Bounds on the lowest ²Σu⁺ and ⁴Πg levels of three electrons on three charges 5/4 (line, R = 1.25 bohr)

Three electrons move in the continuum around fixed point charges: X(1), X(2) and X(3) lie on a line in that order, with spacing R, where R = 1.25. In atomic units Ĥ = h₁ + h₂ + h₃ + 1/r₁₂ + 1/r₁₃ + 1/r₂₃, with h = −∇²/2 − (5/4)/r_X(1) − (5/4)/r_X(2) − (5/4)/r_X(3). Energies omit the Coulomb energy among the centres, 2·(25/16)/1.25 + (25/16)/2.5 = 3.125. The point group is D∞h, of whose rotations about the z axis only multiples of 45° are used to sort the states. In each of the sectors ²Σu⁺ (transforming like z) and ⁴Πg (transforming like xz), the levels are E₀ ≤ E₁ ≤ …, with each multiplet counted once. Enclose E₀.

Bounds are rounded outwards (lower ones and ρ down, upper ones up). Percentage gaps come from the printed numbers.

The simplest bound unites the centres. With the hydrogen-like g_A = −∇²/2 − 3.75/r_A, h = (1/3)g_X(1) + (1/3)g_X(2) + (1/3)g_X(3), so dropping the repulsion and filling each g's shells gives at least −15.8203125 for doublets (1s² 2s) and −10.546875 for quartets (1s 2s 2p). The states of h below −0.339 are counted by the eigenvalues above 1 of its Birman–Schwinger kernel. Expanding that in 1518 Sturmians, with a bound on the rest, shows that eigenvalue number 31 is at most 0.958, so there are only 30: 6×σg + 4×σu + 4×πu + 2×πg + 2×δg + δu + φu. Gaussian orbitals |i⟩ approximate those, and 3×σg + πg + δg + 2×πu + 2×σu more allow for correlation. Bounds on their residuals prove h ≥ Σ eᵢ|i⟩⟨i| − 0.339(1 − P), where P projects on all 43. These are the main ones used below, with their radius about the centre of charge, their mean inverse distance from each kind of centre (which shows where they sit) and their e:

orbital | √⟨r²⟩ | ⟨1/r_X(1)⟩ | ⟨1/r_X(2)⟩ | e
1σg | 1.11 | 0.87 | 1.40 | −2.7506
1σu | 1.61 | 1.00 | 0.75 | −1.9731
1πu | 2.05 | 0.52 | 0.63 | −1.2660
2σg | 2.25 | 0.66 | 0.84 | −1.2186
1πg | 3.0 | 0.42 | 0.41 | −0.7930
2σu | 3.7 | 0.39 | 0.35 | −0.7826
1δg | 3.4 | 0.33 | 0.35 | −0.6916
2πu | 4.4 | 0.29 | 0.33 | −0.6312
3σu | 4.7 | 0.27 | 0.26 | −0.4658
3πu | 4.9 | 0.25 | 0.25 | −0.4547
4πu | 7.7 | 0.18 | 0.20 | −0.3751

Without repulsion a configuration has its bare energy, the sum of its e. Bazley's projection restores part of the repulsion: by Cauchy–Schwarz, 1/r₁₂ is at least the operator that is (Q r₁₂ Q)⁻¹ on a set Q of orbital pairs and 0 elsewhere. One use of it is to split Ĥ into pairs, as half the sum of hᵢ + hⱼ + 2/rᵢⱼ. Each term is then above −3.739 (³Σu⁺) as a triplet and −4.038 (¹Σg⁺) as a singlet. That gives (3/4)(−3.739 − 4.038) ≥ −5.833 for doublets, which have on average 3/2 pairs of each kind, and (3/2)(−3.739) ≥ −5.609 for quartets, whose three pairs are all triplets. With the three projected repulsions kept together, a state with an electron outside P is only known to lie above the other two electrons' bound plus that electron's −0.339. That is a ceiling on the bounds, at −4.705 − 0.339 = −5.044 for doublets and −4.212 − 0.339 = −4.551 for quartets. With all pairs in Q, the sectors with the lowest bounds are:

sector | lowest configuration | bare | configurations | E₀ ≥
²Σu⁺ | (1σg)² 1σu | −2.7506 − 2.7506 − 1.9731 = −7.4743 | 1454 | −5.557
²Σg⁺ | (1σg)² 2σg | −2.7506 − 2.7506 − 1.2186 = −6.7198 | 1536 | −5.075
²Πu | (1σg)² 1πu | −2.7506 − 2.7506 − 1.2660 = −6.7672 | 2267 | −5.073
²Πg | (1σg)² 1πg | −2.7506 − 2.7506 − 0.7930 = −6.2942 | 2115 | ceiling
²Δg | (1σg)² 1δg | −2.7506 − 2.7506 − 0.6916 = −6.1928 | 1712 | ceiling
⁴Πg | 1σg 1σu 1πu | −2.7506 − 1.9731 − 1.2660 = −5.9897 | 1020 | −4.616
⁴Σu⁺ | 1σg 1σu 2σg | −2.7506 − 1.9731 − 1.2186 = −5.9423 | 638 | −4.615
⁴Πu | 1σg 1σu 1πg | −2.7506 − 1.9731 − 0.7930 = −5.5167 | 1050 | ceiling
⁴Σg⁺ | 1σg 1σu 2σu | −2.7506 − 1.9731 − 0.7826 = −5.5063 | 627 | ceiling
⁴Δu | 1σg 1σu 1δg | −2.7506 − 1.9731 − 0.6916 = −5.4153 | 745 | ceiling

The next bare energies in ²Σu⁺ are (1σg)² 2σu at −6.2838, (1σg)² 3σu at −5.9670 and 1σg 1σu 2σg at −5.9423. The next bare energies in ⁴Πg are 1σg 1σu 2πu at −5.3549, 1σg 1σu 3πu at −5.1784 and 1σg 1σu 4πu at −5.0988. With Q limited to pairs of the lowest orbitals (37 s in all), the ceiling and the first two levels' bounds are:

orbitals | ²Σu⁺ ceiling | E₀ ≥ | E₁ ≥ | ⁴Πg ceiling | E₀ ≥ | E₁ ≥
2 | −5.122 | −5.697 | −5.565 | −4.594 | −5.521 | −4.887
4 | −5.116 | −5.691 | −5.559 | −4.594 | −4.887 | −4.763
5 | −5.093 | −5.659 | −5.537 | −4.575 | −4.868 | −4.691
8 | −5.091 | −5.648 | −5.535 | −4.574 | −4.867 | −4.690
13 | −5.087 | −5.637 | −5.214 | −4.569 | −4.685 | −4.649
18 | −5.083 | −5.631 | −5.177 | −4.568 | −4.647 | −4.647
30 | −5.079 | −5.625 | ceiling | −4.565 | −4.643 | ceiling
37 | −5.075 | −5.607 | ceiling | −4.564 | −4.633 | ceiling
43 | −5.044 | −5.557 | ceiling | −4.551 | −4.616 | ceiling

For a normalized ψ of K symmetrized correlated Gaussians, λ = ⟨Ĥ⟩ is an upper bound and r = (Ĥ − λ)ψ is the residual. If λ < ρ ≤ E₁, then (Ĥ − E₀)(Ĥ − ρ) ≥ 0, which gives Temple's E₀ ≥ λ − ‖r‖²/(ρ − λ). Even with half its kinetic energy, h is certified to stay above −3.8. So with T the electrons' kinetic energy and any s > 0, Ĥ + c ≥ (T + s)/2 for c = 11.4 + s/2. Dividing the product by Ĥ + c discounts the residual's short wavelengths, and gives the weighted bound E₀ ≥ λ − μ(ρ + c)/(ρ − λ) for a certified μ ≥ 2⟨r|(T + s)⁻¹|r⟩. Both norms are rounded up far enough to cover the rounding of λ.

²Σu⁺ has ρ = −5.044, s = 2 and c = 12.4:

K | λ | ‖r‖² | μ | Temple's bound | weighted bound | seconds
2 | −5.276 | 3.44 | 0.343 | −20.2 | −16.152 | 0.2
4 | −5.420 | 2.94 | 0.156 | −13.24 | −8.472 | 0.6
8 | −5.469 | 2.08 | 0.0672 | −10.37 | −6.633 | 1.2
16 | −5.493 | 1.36 | 0.0286 | −8.53 | −5.962 | 2.9
32 | −5.503 | 0.812 | 0.00905 | −7.28 | −5.649 | 7.0
64 | −5.5067 | 0.425 | 0.00247 | −6.426 | −5.5460 | 22
128 | −5.50761 | 0.245 | 0.000547 | −6.037 | −5.51629 | 72

In the last row ρ − λ = 0.46361, so the weighted bound subtracts 0.000547·7.356/0.46361 ≤ 0.00868.

⁴Πg has ρ = −4.551, s = 2 and c = 12.4 (its Gaussians also reach ⁴Φg, which Bazley's bound puts above −4.551):

K | λ | ‖r‖² | μ | Temple's bound | weighted bound | seconds
2 | −4.472 | 2.26 | 0.192 | no bound | no bound | 0.2
4 | −4.547 | 1.63 | 0.0725 | no bound | no bound | 0.5
8 | −4.583 | 1.23 | 0.0363 | −43.1 | −13.487 | 1.3
16 | −4.597 | 0.939 | 0.0156 | −25.1 | −7.259 | 3.8
32 | −4.603 | 0.576 | 0.00453 | −15.7 | −5.287 | 13
64 | −4.605 | 0.273 | 0.00136 | −9.67 | −4.803 | 45
128 | −4.6056 | 0.152 | 0.000323 | −7.39 | −4.6521 | 160

In the last row ρ − λ = 0.0546, so the weighted bound subtracts 0.000323·7.849/0.0546 ≤ 0.0465.

Here are the lower bounds together. In brackets is each one's gap to the best upper bound, relative to the ionization energy (the ion's ground energy, from a separate trial function, less this level's upper bound: −4.676 + 5.507 = 0.831 for ²Σu⁺) and the mean electron repulsion (1.223 for ⁴Πg).

method | ²Σu⁺ | ⁴Πg
united centres | −15.821 (1241%) | −10.547 (486%)
bare | −7.4743 (237%) | −5.9897 (113%)
pairs | −5.833 (39%) | −5.609 (82%)
Bazley, 43 orbitals | −5.557 (5.9%) | −4.616 (0.85%)
Temple | −6.037 (64%) | −7.39 (228%)
weighted | −5.51629 (1.0%) | −4.6521 (3.8%)
E₀ ∈ | [−5.51629, −5.50761] | [−4.616, −4.6056]

⁴Πg − ²Σu⁺ is in [0.89161, 0.91069], and the first row whose bound on ⁴Πg proves that order is "Bazley, 43 orbitals". Adding 3.125 for the centres puts ²Σu⁺ below −2.382, at least 0.038 below separated centres with one 1s electron on a charge 5/4, one 1s electron on another charge 5/4 and one 1s electron on another charge 5/4 (−25/32 − 25/32 − 25/32 = −2.34375), which is not the only way to break up. Adding 3.125 for the centres puts ⁴Πg above −1.491, at least 0.852 above separated centres with one 1s electron on a charge 5/4, one 1s electron on another charge 5/4 and one 1s electron on another charge 5/4. The lowest doublet is ²Σu⁺, as the same methods give ²Σg⁺ ≥ −5.075, ²Πu ≥ −5.073 and at least −5.044 in every other sector. With only ⁴Σu⁺ ≥ −4.615 from Bazley's projection, this does not prove ⁴Πg to be the lowest quartet. The last trial functions have these means, which are not bounds (Σ runs over the electrons or their pairs, and equivalent centres are averaged):

state | kinetic energy | r₁₂ | Σ1/rᵢⱼ | Σ1/r_X(1) | Σ1/r_X(2)
²Σu⁺ | 2.975 | 2.17 | 1.757 | 2.578 | 3.036
⁴Πg | 2.756 | 2.92 | 1.223 | 2.226 | 2.417